Weighted cluster bounds for the Hubbard model on the chain at n = 1

Spin-½ electrons move on an infinite one-dimensional lattice. The bonds are j–(j+1). Each site has two bonds.

  H = −Σ_bonds t T_ij + Σ_sites (U/2) q_i²,

with T_ij = Σ_σ (c†_iσ c_jσ + h.c.) and q_i = n_i − 1. Here t = 1 and U = 10. There is n = 1 electron per site, and e is the ground-state energy per site. How well do clusters of 2 to 8 sites, and stars, bound e from below?

Bounds are rounded outwards (lower ones down, upper ones up), and levels are rounded down unless marked “about”. Unless stated otherwise, gaps and percentages come from the printed numbers.

Single bonds. Sharing each site's terms equally among its bonds writes H as a sum of two-site operators h.
  1 per cell: h = −T_12 + 2.5(q_1² + q_2²). Its covalent and even ionic singlets form [[0, −2], [−2, 5]]. With N = 0 to 4 electrons the lowest levels are 5, 1.5, 2.5 − 0.5√41 ≥ −0.7016, 1.5 and 5.
The minima add, so e ≥ −0.7016.

Stars. Give each site its own terms and half of each of its bonds. Its neighbours then enter through a single orbital 2, with hopping ½√(Σt²).
  Σt² = 2 × 1², so h = −√0.5 T_12 + 5 q_1², with lowest levels 5, 2.5 − 1.5√3 ≥ −0.0981, 2.5 − 0.5√33 ≥ −0.3723, 2.5 − 1.5√3 ≥ −0.0981 and 5 for N = 0 to 4.
So e ≥ −0.3723.

Upper bounds come from trial states. Uncorrelated sites, filled at random so as to minimize just the on-site terms, have energy 0. A Hartree–Fock state in a doubled cell (local spins up to 0.48, hardly any net spin) gives e ≤ −0.19800. Matrix-product states of bond dimension 16, 40 and 100 give e ≤ −0.26696, −0.26712 and −0.26715. A gap is the distance from a lower bound to −0.26715, relative to the energy 0.26715 gained over the uncorrelated sites.

Anderson's clusters. Averaging a ground state over the lattice's symmetries keeps its energy and gives equivalent terms equal means. So if a cluster operator h has the same total coefficient, for each type of term, as one cell of H, then e = ⟨h⟩, which is at least the lowest level λ of h over all sectors of particle number and Sᶻ. Particle–hole symmetry makes a chemical potential unnecessary. A cluster's means refer to the lowest state of h, or to a mixture if there are several. The table gives the lower bound on e when each total is shared equally, and when the shares are optimized.
row | sites | bonds | largest sector | equal weights | optimized | gap | seconds
(a) | 0 1 2 | 2 | 9 | −0.41496 | −0.33334 | 25% | <0.1
(b) | 0 1 2 3 | 3 | 36 | −0.39434 | −0.30215 | 13% | <0.1
(c) | 0 1 2 3 4 | 4 | 100 | −0.34565 | −0.27959 | 4.7% | 0.1
(d) | 0 1 2 3 4 5 | 5 | 400 | −0.34090 | −0.27767 | 3.9% | 0.4
(e) | 0 1 2 3 4 5 6 | 6 | 1225 | −0.32081 | −0.27275 | 2.1% | 1
(f) | 0 1 2 3 4 5 6 7 | 7 | 4900 | −0.31898 | −0.27255 | 2.0% | 12
Optimized, (b) with 4 sites beats every equal-weight row.

Number the sites as listed, from 1. Row (a) has bonds 12 23. Its optimized weights round to
  h = −(T_12 + T_23)/2 + 0.67(q_1² + q_3²)/2 + 4.33 q_2².
With 0, 1, 2, … electrons the lowest levels are about 5.00, 0.55, −0.07, −0.333, −0.07, 0.55, 5.00. The proved minimum gives e ≥ −0.33334.

Row (c) has bonds 12 23 34 45. Its optimized weights round to
  h = −0.3(T_12 + T_45)/2 − 0.7(T_23 + T_34)/2 + 2.97(q_2² + q_4²)/2 + 2.03 q_3².
The levels are about 5.00, 2.67, 1.03, −0.232, −0.272, −0.280, −0.272, −0.232, 1.03, 2.67, 5.00. The proved minimum gives e ≥ −0.27960. A separate certificate, not shown, has less rounded coefficients, and its own minimum over all particle numbers gives −0.27959.

Row (d) has bonds 12 23 34 45 56. Its optimized weights round to
  h = −0.17(T_12 + T_56)/2 − 0.5(T_23 + T_45)/2 − 0.33 T_34 + 1.66(q_2² + q_5²)/2 + 3.34(q_3² + q_4²)/2.
The levels are about 5.00, 2.95, 1.39, 0.54, −0.262, −0.267, −0.278, −0.267, −0.262, 0.54, 1.39, 2.95, 5.00. The proved minimum gives e ≥ −0.27771. A separate certificate with less rounded coefficients gives −0.27767.

Row (e) has bonds 12 23 34 45 56 67. In its certificate, h is the sum over rows of the coefficient times the average of the operators.
operators | equal share | mean at equal shares (uncertified) | optimized coefficient, rounded
T_ij, total −1:
  T_12, T_67 | 1/3 | 0.73 | −0.13
  T_23, T_56 | 1/3 | 0.50 | −0.36
  T_34, T_45 | 1/3 | 0.60 | −0.51
q_i², total 5:
  q_1², q_7² | 2/7 | 0.04 | −0.01
  q_2², q_6² | 2/7 | 0.07 | 1.32
  q_3², q_5² | 2/7 | 0.06 | 2.28
  q_4² | 1/7 | 0.07 | 1.41
The levels are about 5.00, 3.33, 2.04, 1.03, 0.35, −0.265, −0.273, −0.273, −0.273, −0.265, 0.35, 1.03, 2.04, 3.33, 5.00. The proved minimum gives e ≥ −0.27301. A separate certificate with less rounded coefficients gives −0.27275. Equal weights let ⟨T_12⟩ exceed ⟨T_23⟩ by 0.23, and the optimum brings both to about 0.53.

Reweighting (e) gains 0.04806, or 90% of its gap at equal weights. By the unrounded bounds of separate runs, reweighting only q_i² gives 55% of that gain and only T_ij gives 7%.

The gap 0.00560 of (e) splits among the terms of H by the difference of their uncertified means:
term | coefficient per site | mean in the bound | in the best trial state | part of the gap
T_ij | −1 | 0.52738 | 0.51541 | 0.0120
q_i² | 5 | 0.05093 | 0.04965 | −0.0064

Result: −0.27255 ≤ e ≤ −0.26715, a gap of 2.0%. The lower bound comes from row (f), by a separate certificate that is not shown. The best mean-field energy found, −0.19800, is too high by 0.06915 to 0.07455.